The first gap of a non-separable two-dimensional optical lattice, without searching the zone

An atom in the infinite continuum has H = −(∂x² + 1.5∂y²) + V, of period 2π in each coordinate, with

V = −0.8 C₁ − C₂ − 0.4 C₃ + 0.2 C₄ − 0.3 C₅
C₁ = cos x
C₂ = cos y
C₃ = cos 2x
C₄ = cos x cos y
C₅ = cos 2x cos y

All quantities are dimensionless, and Eₙ(k) is the nth Bloch level. Bound Δ = min E₂(k) − max E₁(k).

Bounds are rounded outwards (lower ones down, upper ones up). Percentages and bounds on Δ come from the printed numbers.

First compare with separable potentials. For factors in [−1, 1], a product falls short of 1 by at most the sum of their shortfalls, and is at most the mean of their squares. Both bounds are exact at the origin:

−1 + cos x + cos y ≤ C₄ ≤ 1/2 + (1/4) cos 2x + (1/4) cos 2y
−1 + cos 2x + cos y ≤ C₅ ≤ 1/2 + (1/4) cos 4x + (1/4) cos 2y
V ≥ V₋ = −0.35 − 0.6 cos x − 0.4 cos 2x − 0.075 cos 4x − 0.8 cos y − 0.075 cos 2y
V ≤ V₊ = 0.4 − 0.8 cos x − 0.65 cos 2x − 1.3 cos y + 0.05 cos 2y

Their bands are sums of one-dimensional bands, whose edges are periodic or antiperiodic levels. Leaving out the constants:

axis | V₋: band 1 starts above | V₋: band 2 starts above | V₊: band 1 ends below
x | −0.220 | 0.535 | −0.379
y | −0.199 | 0.724 | −0.379

So E₁ ≤ 0.4 − 0.379 − 0.379 = −0.358 and, exciting along x, E₂ ≥ −0.35 + 0.535 − 0.199 = −0.014. That proves Δ ≥ 0.344.

Next put walls at x, y = ±π. Every Bloch state is allowed by free (Neumann) walls, and every state within hard (Dirichlet) walls obeys any Bloch condition. So at all k, E₂ is at least the second free level N₂, and E₁ at most the first hard level D₁. The box's states separate by parity. Term by term V ≥ −(0.8×1 + 1×1 + 0.4×1 + 0.2×1 + 0.3×1) = −2.7, and subdividing the cell proves V ≥ v = −2.31.

The factor cosⁿ(x/2) vanishes on the walls, and has ⟨−∂x²⟩ = n²/(8n − 4) and ⟨cos hx⟩ = n!²/[(n − h)!(n + h)!]. The product with n = 3 and 2 has kinetic energy 9/20 + 1/2, and ⟨C₁⟩ = 3/4, ⟨C₂⟩ = 2/3, ⟨C₃⟩ = 3/10, ⟨C₄⟩ = 1/2 and ⟨C₅⟩ = 1/5. So D₁ ≤ −0.396, which with the bound from V₋ gives Δ ≥ 0.382.

N₂ is the least of the second all-even free level and the other parities' lowest ones. To see how one is bounded, take the lowest that is odd only in x.

function | kinetic energy t | mean square
f₁ = sin(x/2) | 0.25 | 1/2
f₂ = sin(x/2) cos y | 1.75 | 1/4
f₃ = sin(3x/2) | 2.25 | 1/2
f₄ = sin(3x/2) cos y | 3.75 | 1/4
f₅ = sin(5x/2) | 6.25 | 1/2
f₆ = sin(x/2) cos 2y | 6.25 | 1/4
f₇ = sin(5x/2) cos y | 7.75 | 1/4
f₈ = sin(3x/2) cos 2y | 8.25 | 1/4
f₉ = sin(5x/2) cos 2y | 12.25 | 1/4

C₁f₁ = −(1/2) f₁ + (1/2) f₃
C₂f₁ = f₂
C₃f₁ = −(1/2) f₃ + (1/2) f₅
C₄f₁ = −(1/2) f₂ + (1/2) f₄
C₅f₁ = −(1/2) f₄ + (1/2) f₇
Vf₁ = 0.4 f₁ − 1.1 f₂ − 0.2 f₃ + 0.25 f₄ − 0.2 f₅ − 0.15 f₇
C₁f₂ = −(1/2) f₂ + (1/2) f₄
C₂f₂ = (1/2) f₁ + (1/2) f₆
C₃f₂ = −(1/2) f₄ + (1/2) f₇
C₄f₂ = −(1/4) f₁ + (1/4) f₃ − (1/4) f₆ + (1/4) f₈
C₅f₂ = −(1/4) f₃ + (1/4) f₅ − (1/4) f₈ + (1/4) f₉
Vf₂ = −0.55 f₁ + 0.4 f₂ + 0.125 f₃ − 0.2 f₄ − 0.075 f₅ − 0.55 f₆ − 0.2 f₇ + 0.125 f₈ − 0.075 f₉

Orthogonal to f₁ and f₂, H ≥ t + v ≥ 2.25 − 2.31 = −0.06. So E = −0.12 is a lower bound if the Schur complement of H − E on f₁ and f₂ is nonnegative. Each other function lowers that by at most the product of its couplings over t + v − E, which leaves 1/2 × [[a, b], [b, c]], with
a = 0.77 − 0.04/0.06 − 0.03125/1.56 − 0.04/4.06 − 0.01125/5.56 ≥ 0.071
c = 1.135 − 0.015625/0.06 − 0.02/1.56 − 0.156875/4.06 − 0.02/5.56 − 0.0078125/6.06 − 0.0028125/10.06 ≥ 0.817
|b| = |−0.55 + 0.025/0.06 + 0.025/1.56 − 0.015/4.06 − 0.015/5.56| ≤ 0.124
As a > 0 and ac ≥ b², this level is at least −0.12. That is no better than the −0.014 from V₋.

In large bases of sines and cosines, Ritz's method and a Schur complement, with V ≥ −2.31 on the omitted functions, give:

walls | first function | its energy | lowest level | second level
free | 1 | 0 | [−0.602, −0.601] | [0.665, 0.666]
free | sin(y/2) | 0.875 | [0.421, 0.422] | –
free | sin(x/2) | 0.65 | [0.28833, 0.28834] | –
free | sin(x/2) sin(y/2) | 1.575 | [1.395, 1.396] | –
hard | cos(x/2) cos(y/2) | −0.225 | [−0.46443, −0.46442] | –

So N₂ ≥ 0.28833, from the sin(x/2) level, D₁ ≤ −0.46442, and Δ ≥ 0.75275. Conversely, E₂ ≤ 0.28834 at k = (1/2, 0) and E₁ ≥ −0.46443 at (1/2, 1/2), so Δ ≤ 0.75277. Reflected in the walls, a box's states are Bloch states, and here the walls lose nothing within the precision. Smaller bases, with at least one function for each level, fall short of that upper bound on Δ as follows.

kinetic energy up to | free functions | N₂ ≥ | D₁ ≤ | Δ ≥ | relative shortfall | time
1 | 5 | −1.15 | −0.22 | −0.93 | 224% | 16 ms
2.5 | 10 | 0.21 | −0.22 | 0.43 | 43% | 25 ms
5 | 17 | 0.276 | −0.434 | 0.710 | 5.7% | 15 ms
10 | 33 | 0.28827 | −0.46363 | 0.75190 | 0.12% | 14 ms
20 | 60 | 0.28833 | −0.46440 | 0.75273 | 0.0053% | 20 ms

Moving one pair of walls to 0 and 2π gives N₂ ≥ −0.564 and D₁ ≤ 0.372 for x; N₂ ≥ −0.504 and D₁ ≤ 0.454 for y. Each of these fails to separate the bands.